Completing the square for a linear rotor in an axial field

(a) A linear rotor has H = L² + V with V = −6 cos θ − 4 cos²θ − cos³θ, in units of its rotational constant. E₀ is its lowest energy. Bound E₀ from below by factorizing H, and from above by a trial state.
(b) As in (a), with V = −6 cos θ − 4 cos²θ − 4 cos³θ.
(c) As in (a), with V = −6 cos θ − 4 cos²θ − 6 cos³θ.

Bounds are rounded outwards (lower ones down, upper ones up). Gaps, and the percentages by which bounds miss, come from the rounded numbers as printed.

(a) The ground state has no node, so work among functions of θ alone. Here ∇²ψ = ψ″ + ψ′ cot θ, with weight sin θ. With c = cos θ ∈ [−1, 1], V = −c³ − 4c² − 6c.

For real W(θ), integrating ‖ψ′ + Wψ‖² by parts gives H = A†A + U, with A = d/dθ + W and U = V + div W − W², where div W = W′ + W cot θ. As A†A ≥ 0, E₀ ≥ inf U, and a number lies under U if the difference can be written with no negative term.

With W = (bc² + a) sin θ, U = b²c⁶ + (2ab − b²)c⁴ + (4b − 1)c³ + (a² − 2ab − 4)c² + (2a − 2b − 6)c − a², and inf U is largest near a = 2.42 and b = 0.0226. For W = (c²/48 + 29/12) sin θ,
  div W = c³/12 + 115c/24 and W² = −c⁶/2304 − 77c⁴/768 − 551c²/96 + 841/144
  U = c⁶/2304 + 77c⁴/768 − 11c³/12 + 167c²/96 − 29c/24 − 841/144
  U + 49/8 = (1 − c)[(c − 2/3)²[(1 − c)[(1/2304)(c + 5/3)² + 2117/20736] + 45017/100224] + (7225/56376)(c − 47/85)²] ≥ 0
so E₀ ≥ −49/8 = −6.125.

Upper bound. The mean energy of any trial state is at least E₀. Take ψ = 1 + 2c, so that ψ′ = −2 sin θ. Averaging over the normalized measure, ⟨cⁿ⁺²⟩/⟨cⁿ⟩ = (n + 1)/(n + 3) and odd moments vanish, so ⟨c²⟩ = 1/3 and ⟨c⁴⟩ = 1/5. Then
  norm = ⟨4c² + 4c + 1⟩ = 4/3 + 1 = 7/3
  kinetic = ⟨−4c² + 4⟩ = −4/3 + 4 = 8/3
  potential = ⟨−4c⁵ − 20c⁴ − 41c³ − 28c² − 6c⟩ = −4 − 28/3 = −40/3
and E₀ ≤ (8/3 − 40/3)/(7/3) = −32/7 < −4.571.

A more flexible state does better. Take ψ = 1 + 4c + 4c², so that ψ′ = (−8c − 4) sin θ. With ⟨c⁶⟩ = 1/7 as well,
  norm = ⟨16c⁴ + 32c³ + 24c² + 8c + 1⟩ = 16/5 + 8 + 1 = 61/5
  kinetic = ⟨−64c⁴ − 64c³ + 48c² + 64c + 16⟩ = −64/5 + 16 + 16 = 96/5
  potential = ⟨−16c⁷ − 96c⁶ − 248c⁵ − 296c⁴ − 177c³ − 52c² − 6c⟩ = −96/7 − 296/5 − 52/3 = −9476/105
and E₀ ≤ (96/5 − 9476/105)/(61/5) = −7460/1281 < −5.823.

So −6.125 ≤ E₀ ≤ −5.823, a gap of 6.2% of the zero-point energy (4.89). Numerically (uncertified) E₀ ≈ −6.1135. On the same scale the lower bound misses it by 0.24%, and the upper bounds −4.571 and −5.823 by 32% and 5.9%. In the numerical state, ⟨A†A⟩ makes up 5% of E₀ + 49/8 and ⟨U + 49/8⟩ the other 95%.

(b) With c = cos θ ∈ [−1, 1], V = −4c³ − 4c² − 6c.

With W = a sin θ, U = −4c³ + (a² − 4)c² + (2a − 6)c − a², and inf U is largest near a = 2.87. For W = (57/20) sin θ,
  div W = 57c/10 and W² = 3249/400 − 3249c²/400
  U = −4c³ + 1649c²/400 − 3c/10 − 3249/400
  U + 83/10 = −4c³ + 1649c²/400 − 3c/10 + 71/400 = (1 − c)[4c² + (71/400 − 49c/400)] ≥ 0
so E₀ ≥ −83/10 = −8.3.

Upper bound. Take ψ = 1 + 2c, so that ψ′ = −2 sin θ. Averaging over the normalized measure, ⟨cⁿ⁺²⟩/⟨cⁿ⟩ = (n + 1)/(n + 3) and odd moments vanish, so ⟨c²⟩ = 1/3 and ⟨c⁴⟩ = 1/5. Then
  norm = ⟨4c² + 4c + 1⟩ = 4/3 + 1 = 7/3
  kinetic = ⟨−4c² + 4⟩ = −4/3 + 4 = 8/3
  potential = ⟨−16c⁵ − 32c⁴ − 44c³ − 28c² − 6c⟩ = −32/5 − 28/3 = −236/15
and E₀ ≤ (8/3 − 236/15)/(7/3) = −28/5 = −5.6.

A more flexible state does better. Take ψ = 1 + 5c + 5c², so that ψ′ = (−10c − 5) sin θ. With ⟨c⁶⟩ = 1/7 as well,
  norm = ⟨25c⁴ + 50c³ + 35c² + 10c + 1⟩ = 5 + 35/3 + 1 = 53/3
  kinetic = ⟨−100c⁴ − 100c³ + 75c² + 100c + 25⟩ = −20 + 25 + 25 = 30
  potential = ⟨−100c⁷ − 300c⁶ − 490c⁵ − 480c⁴ − 254c³ − 64c² − 6c⟩ = −300/7 − 96 − 64/3 = −3364/21
and E₀ ≤ (30 − 3364/21)/(53/3) = −2734/371 < −7.36.

So −8.30 ≤ E₀ ≤ −7.36, a gap of 16% of the zero-point energy (6.05). Numerically (uncertified) E₀ ≈ −7.947. On the same scale the lower bound misses it by 5.8%, and the upper bounds −5.60 and −7.36 by 39% and 9.7%. In the numerical state, ⟨A†A⟩ makes up 1% of E₀ + 83/10 and ⟨U + 83/10⟩ the other 99%.

(c) With c = cos θ ∈ [−1, 1], V = −6c³ − 4c² − 6c.

With W = a sin θ, U = −6c³ + (a² − 4)c² + (2a − 6)c − a², and inf U is largest near a = 3.12. For W = (25/8) sin θ,
  div W = 25c/4 and W² = 625/64 − 625c²/64
  U = −6c³ + 369c²/64 + c/4 − 625/64
  U + 157/16 = −6c³ + 369c²/64 + c/4 + 3/64 = (c + 1/40)²(121/20 − 6c) + (1/64)(c − 39/25)² + 811/160000 ≥ 0
so E₀ ≥ −157/16 > −9.82.

Upper bound. Take ψ = 1 + 2c, so that ψ′ = −2 sin θ. Averaging over the normalized measure, ⟨cⁿ⁺²⟩/⟨cⁿ⟩ = (n + 1)/(n + 3) and odd moments vanish, so ⟨c²⟩ = 1/3 and ⟨c⁴⟩ = 1/5. Then
  norm = ⟨4c² + 4c + 1⟩ = 4/3 + 1 = 7/3
  kinetic = ⟨−4c² + 4⟩ = −4/3 + 4 = 8/3
  potential = ⟨−24c⁵ − 40c⁴ − 46c³ − 28c² − 6c⟩ = −8 − 28/3 = −52/3
and E₀ ≤ (8/3 − 52/3)/(7/3) = −44/7 < −6.28.

A more flexible state does better. Take ψ = 1 + 7c + 7c², so that ψ′ = (−14c − 7) sin θ. With ⟨c⁶⟩ = 1/7 as well,
  norm = ⟨49c⁴ + 98c³ + 63c² + 14c + 1⟩ = 49/5 + 21 + 1 = 159/5
  kinetic = ⟨−196c⁴ − 196c³ + 147c² + 196c + 49⟩ = −196/5 + 49 + 49 = 294/5
  potential = ⟨−294c⁷ − 784c⁶ − 1064c⁵ − 924c⁴ − 440c³ − 88c² − 6c⟩ = −112 − 924/5 − 88/3 = −4892/15
and E₀ ≤ (294/5 − 4892/15)/(159/5) = −4010/477 < −8.40.

So −9.82 ≤ E₀ ≤ −8.40, a gap of 21% of the zero-point energy (6.76). Numerically (uncertified) E₀ ≈ −9.239. On the same scale the lower bound misses it by 8.6%, and the upper bounds −6.28 and −8.40 by 44% and 12%. In the numerical state, ⟨A†A⟩ makes up 1% of E₀ + 157/16 and ⟨U + 157/16⟩ the other 99%.